Low levels of a potential that changes its power, bounded by tangent power laws

In the continuum in three dimensions, H = −∇² + V(r) (ħ = 1, mass ½), with V(r) = 30√(1 + r⁴). A level (n,ℓ) has n radial nodes and angular momentum ℓ. Bound (0,0), (0,1), (1,0), (1,1), (2,0), (1,2), (0,4), (1,3) and (3,0), with errors relative to each level's kinetic energy.

Bounds are rounded outwards (lower ones down, upper ones up). Errors and gaps come from the printed numbers.

Here V′ = 60r³/√(1 + r⁴) is positive, and V″ = 60r²(3 + r⁴)/(1 + r⁴)^(3/2). If V is a convex function of h(r), each tangent c + a h lies below V and bounds every level from below, by min–max. Concavity gives upper bounds. Any contact radius t is valid. The tables round the best t, and give the tangent's a and c, the level in the potential a h, and the bound that results. Errors are measured from the middle of the node count's intervals, in the last table.

For h = r², rV″ − V′ = 120r³/(1 + r⁴)^(3/2) is positive, so V is convex in h. Then a = 30t²/√(1 + t⁴) and c = 30/√(1 + t⁴). The oscillator gives E ≥ c + M√a, with M = 4n + 2ℓ + 3. This is best where t³V′ = 60t⁶/√(1 + t⁴) equals 0.5M².
level | M | t | a | c | level of a h | lower | error
(0,0) | 3 | 0.66 | 11.981 | 27.504 | 10.384 | 37.88 | 19%
(0,1) | 5 | 0.79 | 15.883 | 25.45 | 19.93 | 45.3 | 12%
(1,0) | 7 | 0.9 | 18.88 | 23.31 | 30.42 | 53.7 | 15%
(1,1) | 9 | 0.99 | 21.00 | 21.43 | 41.24 | 62.6 | 12%
(2,0) | 11 | 1.07 | 22.595 | 19.74 | 52.29 | 72.0 | 13%
(1,2) | 11 | 1.07 | 22.595 | 19.74 | 52.29 | 72.0 | 9.6%
(0,4) | 11 | 1.07 | 22.5948 | 19.735 | 52.287 | 72.02 | 3.5%
(1,3) | 13 | 1.15 | 23.93 | 18.09 | 63.59 | 81.6 | 7.7%
(3,0) | 15 | 1.23 | 25.03 | 16.54 | 75.04 | 91.5 | 11%

For h = r⁴, rV″ − 3V′ = −120r⁷/(1 + r⁴)^(3/2) is negative, so V is concave in h. Then a = 15/√(1 + t⁴) and c = 15(2 + t⁴)/√(1 + t⁴). By scaling, E ≤ c + ε a^(1/3), where ε is a node-count bound for −∇² + r⁴.
level | ε | t | a | c | level of a h | upper | error
(0,0) | 3.7997 | 0.69 | 13.543 | 30.157 | 9.057 | 39.22 | 4.7%
(0,1) | 7.1085 | 0.81 | 12.542 | 30.482 | 16.516 | 47.00 | 4.7%
(1,0) | 11.645 | 0.94 | 11.24 | 31.26 | 26.09 | 57.4 | 7.6%
(1,1) | 16.033 | 1.03 | 10.29 | 32.16 | 34.87 | 67.1 | 8.5%
(2,0) | 21.239 | 1.12 | 9.350 | 33.41 | 44.74 | 78.2 | 10%
(1,2) | 20.644 | 1.11 | 9.453 | 33.26 | 43.65 | 77.0 | 9.0%
(0,4) | 19.302 | 1.09 | 9.659 | 32.95 | 41.11 | 74.1 | 4.4%
(1,3) | 25.472 | 1.19 | 8.653 | 34.66 | 52.29 | 87.0 | 9.0%
(3,0) | 32.099 | 1.29 | 7.726 | 36.85 | 63.46 | 100.4 | 13%

A validated node count gives the true levels. They are shown with the gap between the best bounds above, the uncertified kinetic energy and mean radius, and the local power 1 + rV″/V′ there:
level | E between | envelope gap | ⟨T⟩ | ⟨r⟩ | power
(0,0) | 38.948 and 38.949 | 23% | 5.74 | 0.584 | 3.79
(0,1) | 46.509 and 46.510 | 16% | 10.5 | 0.741 | 3.54
(1,0) | 56.17 and 56.18 | 23% | 16.2 | 0.778 | 3.46
(1,1) | 65.27 and 65.28 | 21% | 21.5 | 0.892 | 3.22
(2,0) | 75.400 and 75.401 | 23% | 27.2 | 0.942 | 3.12
(1,2) | 74.580 and 74.581 | 19% | 26.9 | 0.992 | 3.02
(0,4) | 72.941 and 72.942 | 7.9% | 26.4 | 1.05 | 2.90
(1,3) | 84.08 and 84.09 | 17% | 32.3 | 1.08 | 2.85
(3,0) | 95.52 and 95.53 | 23% | 38.3 | 1.08 | 2.85

Of the eight steps between these levels in order of energy, the envelopes prove (0,0) < (0,1), (0,1) < (1,0), (1,0) < (1,1), (1,1) < (0,4), (2,0) < (1,3) and (1,3) < (3,0). Convexity in r² itself (Baumgartner–Grosse–Martin) puts (2,0) above (1,2) and (1,2) above (0,4), in fact by 0.82 and 1.6.